Quantum bond vibrations in the dication of heptafulvene, C₈H₈²⁺

In a Su–Schrieffer–Heeger model without Coulomb terms, 6 π electrons in all, each of spin ½, move on 8 carbon atoms, bonded along 1–2–3–4–5–6–7–8–2. The one-electron matrix h has −t on each of the 8 bonds, and each t is the coordinate of its own untruncated oscillator, with the potential (t − 1)²/κ and the quantum ω. In units of an unstrained bond's hopping, κ = 0.6 and ω = 0.1. Enclose the ground energy E, counted from the free oscillators' zero-point energy.

Bounds are rounded outwards (lower ones down, upper ones up), and both terms of a bond's energy are rounded so as to lower it. The tables' gaps come from the printed numbers.

At t = 1, det(x + h) = (x³ + x² − 2x − 1)(x⁵ − x⁴ − 5x³ + 4x² + 4x − 1). The occupied Hückel levels are −2.091, −1.443, −1.247, which give −9.562. A Lewis structure that doubles 1–2, 3–4, 5–6, at t = 1.6, gives E ≤ −3·2.6 = −7.8.

At any geometry the electrons' energy is at least −tr|X| − 2μ, with X = h − μ, and tr|X| ≤ tr(A + XA⁻¹X)/2 for every matrix A > 0. That is quadratic in the t's, so H lies above a set of softened harmonic oscillators. For μ = 0 and a diagonal A, each atom adds −A/2. A bond gains −ct², with c the mean of 1/A on its two atoms, and its ground energy is −c/(1 − κc) + (ω/2)(√(1 − κc) − 1).
A = 2, as in McClelland's bound, gives E ≥ −8·1 − 8(0.7143 + 0.0082) = −13.78. Better, take A = 1.5 on the one atom with one bond, 2 on the six atoms with two bonds and 2.5 on the one atom with three bonds:
one bond of type 1–3: c = 8/15, 1 − κc = 17/25, energy −0.7844 − 0.0088
five bonds of type 2–2: c = 1/2, 1 − κc = 7/10, energy −0.7143 − 0.0082
two bonds of type 2–3: c = 9/20, 1 − κc = 73/100, energy −0.6165 − 0.0073
So E ≥ −(1·1.5 + 6·2 + 1·2.5)/2 − 1·0.7932 − 5·0.7225 − 2·0.6238 = −13.6533.

From above, relaxing the bonds to t = 1 + κp, with p the bond order, moves the levels to −2.83, −1.95, −1.73, at an elastic cost of 1.727. From the unrounded levels, that determinant gives E ≤ −11.287, and mixing in states with one phonon and one electron–hole pair gives E ≤ −11.313 (20 ms). The unrounded levels' HOMO–LUMO gap goes from 1.031 to 1.447. The tables give upper minus lower bound relative to the upper bound's gain over Hückel, here 1.751. The choice A = |X|, with μ at the Fermi level, makes the inequality exact at one geometry. At the relaxed one its diagonal is 1.40, 2.26, 1.86, 1.92, 1.91, 1.91, 1.92, 1.86. The first two rows are worked above, and each later bound is a separate certificate with a full matrix A.
A | E ≥ | gap
a number | −13.78 | 141%
by number of bonds | −13.6533 | 134%
|X| with every t ≈ 1.36 | −11.396 | 4.7%
|X| at the relaxed geometry | −11.389 | 4.3%
optimized (70 ms) | −11.387 | 4.2%

At the relaxed geometry the comparison potential touches the true one and is convex, so for classical nuclei that geometry is the global minimum (to 10⁻⁶ in energy). The optimized A leaves frequencies of 0.67, 0.71, 0.72, 0.75, 0.76, 0.79, 0.81, 0.83 times ω. Against the determinant it loses 0.100, 1.0% of that in the potential's minimum and 99.0% in zero-point energy, while the phonon admixture gains 0.026. Uncertified:
bonds | Hückel p | relaxed t | mean t in the lower bound
1–2 | 0.54 | 1.33 | 1.33
2–3, 2–8 | 0.55 | 1.33 | 1.33
3–4, 7–8 | 0.62 | 1.37 | 1.37
4–5, 6–7 | 0.66 | 1.40 | 1.40
5–6 | 0.57 | 1.34 | 1.34

one change | range of relaxed t | E ≥, relaxed A | E ≥, optimized A | E ≤ | gap
ω = 0.03 | as above | −11.318 | −11.318 | −11.295 | 1.3%
ω = 0.3 | as above | −11.590 | −11.579 | −11.359 | 12%
ω = 0.5 | as above | −11.792 | −11.764 | −11.397 | 20%
ω = 1 | as above | −12.296 | −12.204 | −11.473 | 38%
κ = 0.1 | 1.05 to 1.07 | −9.869 | −9.869 | −9.854 | 5.1%
κ = 0.2 | 1.11 to 1.13 | −10.175 | −10.174 | −10.147 | 4.6%
κ = 0.3 | 1.16 to 1.20 | −10.479 | −10.479 | −10.439 | 4.6%
κ = 1.2 | 1.65 to 1.82 | −13.196 | −13.191 | −13.056 | 3.9%
κ = 1.5 | 1.81 to 2.04 | −14.099 | −14.091 | −13.926 | 3.8%